Stretching zero-point energy of the hydroxylammonium ion

Consider the 5 bonds of the hydroxylammonium ion (SMILES [NH3+]O), leaving out all other motion: 1 is N–O (1.390 Å, a = 2.11 Å⁻¹); 2 is O–H (0.978 Å, a = 2.32 Å⁻¹); 3 and 4 are N–H (1.038 Å, a = 2.16 Å⁻¹); 5 is N–H (1.035 Å, a = 2.13 Å⁻¹). With Δrᵢ a bond's extension and aᵢ its Morse parameter, let xᵢ = aᵢΔrᵢ ∈ ℝ, pᵢ = −i∂/∂xᵢ and yᵢ = 1 − exp(−xᵢ). Wilson's kinetic matrix and B3LYP/def2-SVP force constants, rounded and without couplings under 0.4%, give symmetric matrices g and f. In cm⁻¹, H = p·gp + y·fy, with

p·gp = 10.1p₁² + 95.7p₂² + 83.7(p₃² + p₄²) + 81.3p₅² − 3.1p₁p₂ − 4.3(p₁p₃ + p₁p₄) − 2.9p₁p₅ − 3.8p₃p₄ − 3.4(p₃p₅ + p₄p₅),
y·fy = 32500y₁² + 35700(y₂² + y₅²) + 33700(y₃² + y₄²) − 1900y₁y₂ + 2100(y₁y₃ + y₁y₄) + 1300y₁y₅ + 410y₃y₄ + 490(y₃y₅ + y₄y₅).

Bound its lowest eigenvalue E. All claims are about this model, not about experiment.

Bounds, including any figure marked "at least", are rounded outwards (lower ones down, upper ones up); within lower bounds, ε and d·η/2 are rounded up, and the bonds' energies down. The percentages below come from the printed numbers.

Uncoupled, each bond would be a Morse oscillator with energy √(gᵢᵢfᵢᵢ) − gᵢᵢ/4, in all 570.406 + 1824.450 + 2·1658.566 + 1683.321 = 7395.309. Since |2gᵢⱼpᵢpⱼ| ≤ ε(gᵢᵢpᵢ² + gⱼⱼpⱼ²) for ε = |gᵢⱼ|/√(gᵢᵢgⱼⱼ), and likewise for f, paying for the cross terms leaves the shares (0.751, 0.95, 0.882, 0.882, 0.907) of the gᵢᵢ and (0.888, 0.972, 0.953, 0.953, 0.964) of the fᵢᵢ. So E ≥ 465.97 + 1753.44 + 2·1521.32 + 1574.58 = 6836.63, and with one quantum in bond 1 the next level is at least 7757.21.

Completing a square with any vector field F(x) gives p·gp ≥ div F − F·g⁻¹F. Take F = N(y − η) for a matrix N with diagonal d, so that div F = Σdᵢ(1 − yᵢ), and put η = f⁻¹d/2. What remains is a quadratic form, and

E ≥ tr N − d·η/2 whenever f − Nᵀg⁻¹N ⪰ 0.

For N = diag(472.8, 1806.3, 1624.3, 1624.3, 1658.6) that matrix has the pivots 9990, 972, 1720, 1190, 0.916, and E ≥ 7186.3 − 81.67. The choice N = √(gf) makes the matrix vanish. Its trace is half the sum of the harmonic frequencies 1135.1, 3314.1, 3386.5, 3418.8, 3699.2, which before their rounding is at least 7476.863. It has d = (568.41, 1848.35, 1678.53, 1678.53, 1703.05) and η = (0.00747, 0.0261, 0.0244, 0.0244, 0.0234), whose unrounded values give d·η/2 ≤ 87.018.

From above, take the product of exp(−bᵢ(1 − mᵢ)xᵢ + bᵢyᵢ), with b = (56.73, 19.31, 20.07, 20.07, 20.96) and means ⟨y⟩ = m = (0.00753, 0.0261, 0.0244, 0.0244, 0.0234). Its energy is 3655.15 (kinetic) + 3654.40 (variances) + 87.27 (m·fm). Ritz's method multiplies it by polynomials in y. Each distance below is to the best opposite bound, 7389.87994 or 7389.88041, relative to the anharmonic correction 87.018.

method | bound | distance | time
N diagonal | ≥ 7104.63 | 328% | 20 ms
N on bonds that meet (19 entries) | ≥ 7389.811 | 0.080% | 30 ms
N full (25 entries) | ≥ 7389.845 | 0.041% | 10 ms
degree 0 (1 function) | ≤ 7396.9 | 8.1% | 30 ms
degree 2 (21 functions) | ≤ 7390.03 | 0.17% | 40 ms
degree 4 (126 functions) | ≤ 7389.8817 | 0.0020% | 40 ms
degree 6 (462 functions) | ≤ 7389.88041 | 0.00054% | 60 ms

Temple's inequality, with the variance 0.1707 at degree 6 and the next level's bound 7757.21, gives E ≥ 7389.87994. That beats the full N. So 7389.87994 ≤ E ≤ 7389.88041 for the hydroxylammonium ion, and the uncoupled value is too high by at least 5.4.

Forcing some entries of N to zero, and maximizing its trace again, shows what the 5 kinds of pair with the largest |NᵢⱼNⱼᵢ| are worth; the loss is the fall in the lower bound. Couplings are relative to the geometric mean of the diagonal, and the correlation of the y's is the Ritz state's.

pairs | bonds | in g | in f | correlation | loss
(1,2) | N–O, O–H | −0.050 | −0.028 | −0.009 | 76
(3,4) | N–H, N–H | −0.023 | 0.006 | −0.014 | 28
(1,3) (1,4) | N–O, N–H | −0.074 | 0.032 | −0.046 | 61
(3,5) (4,5) | N–H, N–H | −0.021 | 0.007 | −0.013 | 32
(1,5) | N–O, N–H | −0.051 | 0.019 | −0.030 | 31

For other masses, recalculate the full N, and the Ritz value at degree 6 with b and m adapted to the new g. A deuteron on bond 2 makes g₂₂ = 50.72 and 6898.211 ≤ E ≤ 6898.247. A deuteron on bond 3 makes g₃₃ = 44.71 and 6945.935 ≤ E ≤ 6945.976. A deuteron on bond 5 makes g₅₅ = 43.39 and 6939.266 ≤ E ≤ 6939.304. In this model deuterium therefore prefers bond 2 (O–H), by at least 41 cm⁻¹.

Gaps and ratios use the printed bounds unless stated. Intermediate decimals and uncertified values are each rounded from full precision. The final lower bound is from Temple's inequality.